Order of two Bloch levels at K in a hexagonal lattice with space group P6₃/mcm

A particle in the infinite continuum has H = −∇² + V, with

V = −0.4 C₁ − 0.2 C₂
C₁ = [cos x + cos y + cos(x − y)] cos 2z
C₂ = [sin(2x − y) − sin(x − 2y) − sin(x + y)] sin z

The coordinates are the phases bᵢ·r of the cell's reciprocal basis, so ∇² = ∂x² + ∂x∂y + ∂y² + 0.25∂z², with energies in units of ħ²b₁²/2m. Reciprocal vectors G = (h, j, l) have integer entries, and |G|² = h² + hj + j² + 0.25l².

At Bloch vectors ±k, with k = (1/3, 1/3, 0), sector A is even under (x, y, z) → (−x, −x + y, z) and (x, y, −z + π), and odd under (−x + y, y, z + π). Sector B is even under (x, y, −z + π) and (x, x − y, z + π), and odd under (−x, −x + y, z). Bound their lowest levels, E_A and E_B, and Δ = E_B − E_A.

Bounds are rounded outwards (lower ones down, upper ones up), and each term in a sum's upper bound is rounded up. Percentages and bounds on Δ come from the printed numbers.

Term by term V ≥ −(0.4×3 + 0.2×3) = −1.8, and subdividing the cell proves V ≥ v = −1.21.

Sector A has symmetrized waves of kinetic energy 1/3, 7/12, 4/3, …, of which eight are needed.

function | kinetic energy t | mean square
f₁ = sin(2x/3 − y/3) − sin(x/3 − 2y/3) − sin(x/3 + y/3) | 1/3 | 3/2
f₂ = [sin(2x/3 − y/3) − sin(x/3 − 2y/3) − sin(x/3 + y/3)] cos 2z | 4/3 | 3/4
f₃ = [cos(4x/3 − 2y/3) + cos(2x/3 − 4y/3) + cos(2x/3 + 2y/3)] sin z | 19/12 | 3/4
f₄ = [sin(4x/3 − 2y/3) − sin(2x/3 − 4y/3) − sin(2x/3 + 2y/3)] cos 2z | 7/3 | 3/4
f₅ = [cos(5x/3 − 4y/3) + cos(5x/3 − y/3) + cos(4x/3 − 5y/3) + cos(4x/3 + y/3) + cos(x/3 − 5y/3) + cos(x/3 + 4y/3)] sin z | 31/12 | 3/2
f₆ = [sin(5x/3 − 4y/3) + sin(5x/3 − y/3) − sin(4x/3 − 5y/3) − sin(4x/3 + y/3) − sin(x/3 − 5y/3) − sin(x/3 + 4y/3)] cos 2z | 10/3 | 3/2
f₇ = [cos(7x/3 − 5y/3) + cos(7x/3 − 2y/3) + cos(5x/3 − 7y/3) + cos(5x/3 + 2y/3) + cos(2x/3 − 7y/3) + cos(2x/3 + 5y/3)] sin z | 55/12 | 3/2
f₈ = [cos(8x/3 − 4y/3) + cos(4x/3 − 8y/3) + cos(4x/3 + 4y/3)] sin z | 67/12 | 3/4

C₁f₁ = f₂ − f₄ + (1/2) f₆
C₂f₁ = (1/2) f₃ − (1/2) f₅ + (1/2) f₇ − (1/2) f₈
Vf₁ = −0.4 f₂ − 0.1 f₃ + 0.4 f₄ + 0.1 f₅ − 0.2 f₆ − 0.1 f₇ + 0.1 f₈

So f₁ has energy θ = 1/3, and squared couplings (after normalization) w₂ = 0.4²/2 = 0.08, w₃ = 0.1²/2 = 0.005, w₄ = 0.4²/2 = 0.08, w₅ = 0.1² = 0.01, w₆ = 0.2² = 0.04, w₇ = 0.1² = 0.01 and w₈ = 0.1²/2 = 0.005. W = V − v is nonnegative with mean 1.21 in f₁, so Cauchy–Schwarz gives W ≥ |Wf₁⟩⟨Wf₁|/⟨f₁, Wf₁⟩ (Aronszajn). This rank-one term lifts the lowest level of −∇² + v from −263/300 to at least E, for any E between that and the next level, −47/75, at which Σ w/(t + v − E) ≤ 1.21²/(E + 263/300) − 1.21. At E = −0.63 the left side is 0.08/(113/150) + 0.005/(301/300) + 0.08/(263/150) + 0.01/(601/300) + 0.04/(413/150) + 0.01/(1201/300) + 0.005/(1501/300) ≤ 0.107 + 0.005 + 0.046 + 0.005 + 0.015 + 0.003 + 0.001 = 0.182 and the right is at least 4.725, so E_A ≥ −0.63. V averages 0 in f₂, so f₁ + u f₂ has energy (1/3 − 0.4 u + (2/3) u²)/(1 + 0.5 u²), and u = 0.37 gives E_A ≤ 0.26.

Sector B starts at t = 1/3, 7/12, 4/3, …, of which eleven are needed.

function | t | mean square
g₁ = sin(2x/3 − y/3) + sin(x/3 + y/3) | 1/3 | 1
g₂ = sin(2x/3 − y/3) cos 2z + sin(x/3 + y/3) cos 2z | 4/3 | 1/2
g₃ = cos(4x/3 − 2y/3) sin z − cos(2x/3 + 2y/3) sin z | 19/12 | 1/2
g₄ = sin(4x/3 − 2y/3) cos 2z + sin(2x/3 + 2y/3) cos 2z | 7/3 | 1/2
g₅ = cos(5x/3 − 4y/3) sin z − cos(x/3 + 4y/3) sin z | 31/12 | 1/2
g₆ = cos(4x/3 − 5y/3) sin z − cos(x/3 − 5y/3) sin z | 31/12 | 1/2
g₇ = sin(5x/3 − y/3) cos 2z + sin(4x/3 + y/3) cos 2z | 10/3 | 1/2
g₈ = sin(5x/3 − 4y/3) cos 2z + sin(x/3 + 4y/3) cos 2z | 10/3 | 1/2
g₉ = cos(7x/3 − 2y/3) sin z − cos(5x/3 + 2y/3) sin z | 55/12 | 1/2
g₁₀ = cos(5x/3 − 7y/3) sin z − cos(2x/3 − 7y/3) sin z | 55/12 | 1/2
g₁₁ = cos(8x/3 − 4y/3) sin z − cos(4x/3 + 4y/3) sin z | 67/12 | 1/2

C₁g₁ = −(1/2) g₂ + (1/2) g₄ + (1/2) g₇ + (1/2) g₈
C₂g₁ = (1/2) g₃ + (1/2) g₅ + (1/2) g₆ − (1/2) g₉ + (1/2) g₁₀ − (1/2) g₁₁
Vg₁ = 0.2 g₂ − 0.1 g₃ − 0.2 g₄ − 0.1 g₅ − 0.1 g₆ − 0.2 g₇ − 0.2 g₈ + 0.1 g₉ − 0.1 g₁₀ + 0.1 g₁₁

Here θ = 1/3, and w₂ = 0.2²/2 = 0.02, w₃ = 0.1²/2 = 0.005, w₄ = 0.2²/2 = 0.02, w₅ = 0.1²/2 = 0.005, w₆ = 0.1²/2 = 0.005, w₇ = 0.2²/2 = 0.02, w₈ = 0.2²/2 = 0.02, w₉ = 0.1²/2 = 0.005, w₁₀ = 0.1²/2 = 0.005 and w₁₁ = 0.1²/2 = 0.005. Now W has mean 1.21, and E = −0.63 lies between −263/300 and −47/75. The sum is 0.02/(113/150) + 0.005/(301/300) + 0.02/(263/150) + 0.01/(601/300) + 0.04/(413/150) + 0.01/(1201/300) + 0.005/(1501/300) ≤ 0.027 + 0.005 + 0.012 + 0.005 + 0.015 + 0.003 + 0.001 = 0.068, against 1.21²/(37/150) − 1.21 ≥ 4.725, so E_B ≥ −0.63. V averages 0 in g₂, so g₁ + u g₂ has energy (1/3 + 0.2 u + (2/3) u²)/(1 + 0.5 u²), and u = −0.2 gives E_B ≤ 0.32.

So far −0.89 ≤ Δ ≤ 0.95, which leaves the order open. Now let P project on a sector's n functions of least kinetic energy, listed above or not. Ritz's upper bound ignores the rest. Schur's lower bound keeps the couplings to them, but lowers V to −1.21 among them. Aronszajn's lowers W = V + 1.21 ≥ 0 to WP(PWP)⁻¹PW, and also bounds the second level, which Temple's inequality needs.

sector | n | Ritz (upper) | Schur | Aronszajn | Temple | (upper − best lower)/splitting | time
A | 1 | 0.34 | −0.63 | −0.63 | no bound | 1116% | 4 ms
A | 4 | 0.26 | 0.13 | 0.14 | −2.05 | 138% | 4 ms
A | 9 | 0.212 | 0.181 | 0.183 | 0.064 | 33% | 5 ms
A | 22 | 0.19126 | 0.19097 | 0.19097 | 0.18732 | 0.33% | 6 ms
A | 49 | 0.1910161 | 0.1910121 | 0.1910122 | 0.1909213 | 0.0045% | 10 ms
A | 108 | 0.19101253 | 0.19101252 | 0.19101252 | 0.19101239 | 1.2×10⁻⁵% | 26 ms
B | 1 | 0.34 | −0.63 | −0.63 | no bound | 1116% | 4 ms
B | 4 | 0.314 | 0.208 | 0.218 | −4.800 | 110% | 5 ms
B | 9 | 0.299 | 0.263 | 0.265 | −0.277 | 39% | 5 ms
B | 21 | 0.2822 | 0.2764 | 0.2765 | 0.1516 | 6.6% | 7 ms
B | 47 | 0.27802 | 0.27789 | 0.27789 | 0.27262 | 0.15% | 12 ms
B | 113 | 0.2779128 | 0.2779116 | 0.2779116 | 0.2778200 | 0.0014% | 39 ms

Hence 0.08689907 ≤ Δ ≤ 0.08690028, and A is lower. Among all the levels at this k (uncertified), E_A is band 1 and E_B is shared by bands 2 and 3.

First-order perturbation theory gives Δ = 0, missing the splitting. Second order gives 1/3 − 0.08/1 − 0.005/1.25 − 0.08/2 − 0.01/2.25 − 0.04/3 − 0.01/4.25 − 0.005/5.25 ≈ 0.18825 for A, which is provably too low, by about 3.2% of |Δ|. For B it gives 1/3 − 0.02/1 − 0.005/1.25 − 0.02/2 − 0.01/2.25 − 0.04/3 − 0.01/4.25 − 0.005/5.25 ≈ 0.27825, which is provably too high, by about 0.39% of |Δ|.

Against E_B ≈ 0.2779, at n = 9 the Ritz value, 0.2989, is 0.0210 too high and the Schur bound, 0.2639, is 0.0140 too low. The omitted part of the state has mean kinetic energy 3.3 and mean potential −0.1 (uncertified), where the bound assumes −1.21. Giving every omitted function the least of their kinetic energies, 31/12, makes the Schur bound 0.2389, which multiplies its error by 2.8. Using the floor −1.8 instead makes the Schur bound 0.2434, which multiplies its error by 2.5.